Ground-state bootstrap of two coupled Kerr oscillators with one-photon driving

Bosonic modes a and b have, with no cut-off on the number of quanta,
  H = a†²a² − 3a†a + 2b†²b² − 4b†b + 0.5(b† + b) − 2(a†b + b†a).
Bound its lowest eigenvalue E₀ on both sides.

Bounds, including derived ones, are rounded outwards (lower ones down, upper ones up). Widths and growth factors come from the printed numbers.

Means are taken in a ground state, averaged over complex conjugation, so they are real. The equations of motion are
  [a, H] = 2a†a² − 3a − 2b
  [b, H] = 4b†b² − 2a − 4b + 0.5
Stationarity, ⟨[O, H]⟩ = 0, gives
  O = a: 2⟨a†a²⟩ − 3⟨a⟩ − 2⟨b⟩ = 0
  O = b: 4⟨b†b²⟩ − 2⟨a⟩ − 4⟨b⟩ + 0.5 = 0
  O = a²: 4⟨a†a³⟩ − 4⟨a²⟩ − 4⟨ab⟩ = 0
  O = a†b: −2⟨a†b†a²⟩ + 4⟨b†²ab⟩ − 2⟨a†a⟩ − ⟨b†a⟩ + 2⟨b†b⟩ + 0.5⟨a⟩ = 0
  O = ab: 2⟨a†a²b⟩ + 4⟨b†ab²⟩ − 2⟨a²⟩ − 7⟨ab⟩ − 2⟨b²⟩ + 0.5⟨a⟩ = 0
No operator lowers the ground energy, so ⟨O†[H, O]⟩ ≥ 0:
  O = a: −2⟨a†²a²⟩ + 3⟨a†a⟩ + 2⟨b†a⟩ ≥ 0
  O = a†: 2⟨a†²a²⟩ + ⟨a†a⟩ − 2⟨b†a⟩ − 3 ≥ 0
  O = b: −4⟨b†²b²⟩ + 2⟨b†a⟩ + 4⟨b†b⟩ − 0.5⟨b⟩ ≥ 0
  O = b†: 4⟨b†²b²⟩ − 2⟨b†a⟩ + 4⟨b†b⟩ + 0.5⟨b⟩ − 4 ≥ 0
  O = a†a: 2⟨b†a⟩ ≥ 0
  O = a†b: 2⟨a†²b†a²b⟩ − 4⟨a†b†²ab²⟩ + 2⟨a†b†a²⟩ + 5⟨a†b†ab⟩ − 2⟨b†²ab⟩ − 4⟨b†²b²⟩ − 0.5⟨a†ab⟩ + 2⟨b†a⟩ + ⟨b†b⟩ − 0.5⟨b⟩ ≥ 0

For a short certificate, H equals −17.2 + v†Gv, where the positive pivots of G's Gaussian elimination show that it is a sum of squares:
  v = (b†b, a†a, b, a, b†, a†, 1), G = [2, 0, −0.348, 0.257, 0.348, −0.257, −4.19; 0, 1, 0.12, −0.124, −0.12, 0.124, −2.85; −0.348, 0.12, 2.292, −1.93, 0, 0.003, 0.53; 0.257, −0.124, −1.93, 1.6417, −0.003, 0, −0.3; 0.348, −0.12, 0, −0.003, 0.088, −0.07, −0.378; −0.257, 0.124, 0.003, 0, −0.07, 0.0583, 0.176; −4.19, −2.85, 0.53, −0.3, −0.378, 0.176, 17.0537], pivots ≈ 2.0, 1.0, 2.2, 0.015, 0.010, 0.0015, 0.14
So E₀ ≥ −17.2.

By themselves, squares O†O with O above degree 2 add nothing, since their leading terms can't cancel. They count in the rows that impose both ⟨O†O⟩ ≥ 0 and ⟨O†[H, O]⟩ ≥ 0. The table has the least and greatest ⟨H⟩ that the constraints allow, for all O up to a degree, from exactly checked semidefinite duals. The width between them is relative to 3.49, the best upper bound's gain over the best coherent state, whose energy is about −11.847.

constraints | free moments | lower | upper | width | seconds
squares only | 37 | −15.415 | none | — | 0.04
both, degree 2 | 51 | −15.407 | −6.96 | 2.4 | 0.1
both, degree 3 | 120 | −15.3418 | −14.89 | 0.13 | 2
both, degree 4 | 228 | −15.33811 | −15.3291 | 0.0026 | 21

A trial state with 30 oscillator states a mode gives E₀ ≤ −15.33772. With constraints left out at degree 3, each bound's distance from the opposite end of the best interval, [−15.33811, −15.33772], grows by the factor in brackets:

restriction | lower | upper
O above degree 2 only annihilates | −15.406 (×17) | −7.66 (×17)
O above degree 2 has at most one creation operator | −15.363 (×6.2) | −9.42 (×13)
no O above degree 2 mixes modes | −15.369 (×7.7) | −10.42 (×11)
⟨O†[H, O]⟩ ≥ 0 only to degree 2, stationarity kept | −15.352 (×3.5) | −9.57 (×13)
⟨O†O⟩ only to degree 2 | −15.394 (×14) | −13.39 (×4.3)

With ⟨H⟩ at most the trial state's energy, the constraints bound other means, beside uncertified values.

mean of | certified at degree 3 | an optimum with squares only
a†a | [2.720, 2.741] | 2.73
b†b | [2.025, 2.037] | 2.03
a†²a² | [5.375, 5.466] | 5.38
a† + a | [−2.601, −2.535] | −2.48
a†² + a² | [1.797, 1.840] | 1.60
a†b + b†a | [4.389, 4.418] | 4.40
a†b† + ab | [1.825, 1.866] | 1.64
a†b†ab | [5.065, 5.131] | 5.14

The best coherent state, rounded to a = −1.5 and b = −1.3, gives E₀ ≤ −11.835. On the Fock states |2, 2⟩, |2, 3⟩, |3, 1⟩, |3, 2⟩, |4, 1⟩,
  H = [−8, 0.5√3, −2√6, 0, 0; 0.5√3, −4, 0, −6, 0; −2√6, 0, −7, 0.5√2, 0; 0, −6, 0.5√2, −7, −4√2; 0, 0, 0, −4√2, −4],
and the vector (−0.37, 0.62, −0.35, 1, 0.56) gives E₀ ≤ −14.1. The ratio ⟨a†²a²⟩/⟨a†a⟩² is in [0.715, 0.739], so the number distribution is narrower than Poisson's. The covariance of a†a and b†b is negative, in [−0.52, −0.37].